Two-sided bounds for a Dirac particle in a charge screened by an exponential cloud

In the continuum in three dimensions (ħ = c = 1, unit mass), the radial Dirac equations are G′ + κG/r = (1 + E − V)F and F′ − κF/r = (1 − E + V)G, with V = −0.3(1/r + 0.01)e^(−0.02r). The less singular solution is taken at r = 0. Bound the lowest level above −1 for κ = −1 (1s1/2), κ = −2 (2p3/2) and κ = 1 (2p1/2). Errors are relative to the binding energy 1 − E.

Bounds are rounded outwards (lower ones down, upper ones up). Errors come from the printed numbers.

Eliminating F shows that Q = ∫[(G′ + κG/r)²/(1 + E − V) + (1 − E + V)G²] dr vanishes on an eigenfunction. Its denominator is positive for E > −1, as V ≤ 0. Completing the square with any guess y(r) for −F/G gives Q ≥ ∫(1 + y²)(L − E)G² dr, where L = V + (1 − y² + y′ − 2κy/r)/(1 + y²). So E ≥ inf L. Since Q falls as E rises, any G with Q < 0 at a trial energy under 1 puts a level below it (Talman's minimax). Averages are taken in G². From a simple start, and with coefficients from convex optimization, each step adds the term that does best and can be rounded and proved in interval arithmetic, with near ties going to the shorter formula. A few of the others, picked by rank, are compared with it, using unrounded and uncertified optima. The tables give L at a few radii, the lower bound's error, and the time to round and prove it. Errors are measured from the middle of a validated node count's interval.

Take κ = −1 (1s1/2). As V ≥ −0.3/r, E ≥ √(1 − 0.3²) ≥ 0.9539 (7.0%).
1. With y = 0.1536, L = V + (0.97640704 + 0.3072/r)/1.02359296 ≥ 0.9539, tightest at r = ∞.
2. Adding 1/(20 + r) removes 93% of the error. That gain would be 99% as large with e^(−0.05r) and 24% with r/√(0.25 + r²). With y = 0.1487 + 0.11/(20 + r), y′ + 2y/r = 0.2974/r + 0.11(40 + r)/(r(20 + r)²) and L ≥ 0.95672, tightest at r ≈ 2.8 and ∞.
3. Adding r e^(−0.05r) removes 97% of the error. That gain would be 99% as large with e^(−0.1r) and 30% with r/(0.25 + r²). With y = 0.1483 + 0.10472/(20 + r) + 0.000258r e^(−0.05r), y′ + 2y/r = 0.2966/r + 0.10472(40 + r)/(r(20 + r)²) + 0.0000129(60 − r)e^(−0.05r) and L ≥ 0.9569268, tightest at r ≈ 4.4.
4. Adding r/(100 + r²) removes 71% of the error. That gain would be 89% as large with e^(−0.1r) and 24% with e^(−r). With y = 0.1483 + 0.10472/(20 + r) + 0.000324r e^(−0.05r) − 0.00584r/(100 + r²), y′ + 2y/r = 0.2966/r + 0.10472(40 + r)/(r(20 + r)²) + 0.0000162(60 − r)e^(−0.05r) − 0.00584(300 + r²)/(100 + r²)² and L ≥ 0.9569315, tightest at r ≈ 3.4 and 8.9.
A node count gives 0.956933374 < E < 0.956933375.
step | L(0.7) | L(2.1) | L(4.3) | L(7.7) | L(10) | error | time
1 | 0.9571 | 0.9570 | 0.9569 | 0.9569 | 0.9569 | 7.0% | 20 ms
2 | 0.95768 | 0.95676 | 0.95680 | 0.95708 | 0.95727 | 0.50% | 0.2 s
3 | 0.9569297 | 0.9569290 | 0.9569268 | 0.9569360 | 0.9569559 | 0.015% | 0.2 s
4 | 0.9569417 | 0.9569332 | 0.9569319 | 0.9569320 | 0.9569322 | 0.0044% | 0.4 s
G = r e^(−0.31r) has ⟨V⟩ ≈ −0.09000577 and ⟨0.31²/(1.957014 − V)⟩ ≈ 0.04701919, whose sum is below −0.042986, so E ≤ 0.957014 (0.19%). G = r^0.95 e^(−0.299r) has ⟨V⟩ ≈ −0.0914268889 and ⟨(0.05/r + 0.299)²/(1.956934 − V)⟩ ≈ 0.0483608605, whose sum is below −0.043066, so E ≤ 0.956934 (0.0015%). The Schrödinger equation gives about 0.95799, rest mass included, which these bounds exclude even without the node count.

Take κ = −2 (2p3/2). As V ≥ −0.3/r, E ≥ √(1 − (0.3/2)²) ≥ 0.98868 (35%).
1. With y = 0.076, L = V + (0.994224 + 0.304/r)/1.005776 ≥ 0.98851, tightest at r = ∞.
2. Adding 1/(50 + r) removes 95% of the error. That gain would be 99% as large with e^(−0.02r). With y = 0.0653 + 0.63/(50 + r), y′ + 4y/r = 0.2612/r + 0.63(200 + 3r)/(r(50 + r)²) and L ≥ 0.99149, tightest at r ≈ 13 and ∞.
3. Adding r e^(−0.02r) removes 99% of the error. That gain would be 97% as large with r/(2500 + r²). With y = 0.0648 + 0.5325/(50 + r) + 0.0001944r e^(−0.02r), y′ + 4y/r = 0.2592/r + 0.5325(200 + 3r)/(r(50 + r)²) + 0.000003888(250 − r)e^(−0.02r) and L ≥ 0.9916314, tightest at r ≈ 5.9 and 19.
A node count gives 0.9916332272 < E < 0.9916332273.
step | L(4) | L(9.2) | L(15) | L(24) | L(40) | error | time
1 | 0.99207 | 0.99174 | 0.99163 | 0.99152 | 0.99135 | 37% | 20 ms
2 | 0.99252 | 0.99156 | 0.99151 | 0.99169 | 0.99200 | 1.7% | 0.1 s
3 | 0.9916328 | 0.9916321 | 0.9916319 | 0.9916329 | 0.9916603 | 0.022% | 0.2 s
G = r² e^(−0.15r) has ⟨V⟩ = −164025/8388608 ≈ −0.019553304 and ⟨0.15²/(1.9916346 − V)⟩ ≈ 0.011187873, whose sum is below −0.0083654, so E ≤ 0.9916346 (0.016%). G = r^1.97 e^(−0.149r) has ⟨V⟩ ≈ −0.01974321854 and ⟨(0.03/r + 0.149)²/(1.99163329 − V)⟩ ≈ 0.01137650149, whose sum is below −0.00836671, so E ≤ 0.99163329 (0.00075%).

Take κ = 1 (2p1/2).
1. With y = 0.07 − 1.4/(0.5 + r), y′ − 2y/r = −0.14/r + 5.6(1 + 3r)/(r(1 + 2r)²) and L ≥ 0.99024, tightest at r ≈ 9.6 and ∞.
2. Adding 1/(50 + r) removes 87% of the error. That gain would be 99% as large with r/(20 + r). With y = 0.065 − 1.58/(0.5 + r) + 1.014/(50 + r), y′ − 2y/r = −0.13/r + 6.32(1 + 3r)/(r(1 + 2r)²) − 1.014(100 + 3r)/(r(50 + r)²) and L ≥ 0.99122, tightest at r ≈ 6.3 and 17.
3. Adding r/(4 + r²) removes 72% of the error. That gain would be 87% as large with e^(−0.2r). With y = 0.0659 − 1.827/(0.5 + r) + 0.96/(50 + r) + 0.2303r/(4 + r²), y′ − 2y/r = −0.1318/r + 7.308(1 + 3r)/(r(1 + 2r)²) − 0.96(100 + 3r)/(r(50 + r)²) − 0.2303(4 + 3r²)/(4 + r²)² and L ≥ 0.991327, tightest at r ≈ 18.
A node count gives 0.99136766 < E < 0.99136767.
step | L(4) | L(8.8) | L(15) | L(24) | L(40) | error | time
1 | 0.99739 | 0.99027 | 0.99067 | 0.99134 | 0.99186 | 13% | 80 ms
2 | 0.99184 | 0.99125 | 0.99123 | 0.99127 | 0.99149 | 1.7% | 0.3 s
3 | 0.991615 | 0.991353 | 0.991334 | 0.991350 | 0.991512 | 0.47% | 0.5 s
G = r² e^(−0.16r) has ⟨V⟩ ≈ −0.02104748 and ⟨(3/r − 0.16)²/(1.991389 − V)⟩ ≈ 0.01243587, whose sum is below −0.008611, so E ≤ 0.991389 (0.25%). G = r^1.89 e^(−0.148r) has ⟨V⟩ ≈ −0.020542694 and ⟨(2.89/r − 0.148)²/(1.9913694 − V)⟩ ≈ 0.011912072, whose sum is below −0.0086306, so E ≤ 0.9913694 (0.020%).

Without the node counts, the best bounds above put E(−2) − E(−1) between 0.0346974 and 0.0347018, and E(1) − E(−2) between −0.000307 and −0.000262, which fixes the sign of this spin–orbit splitting.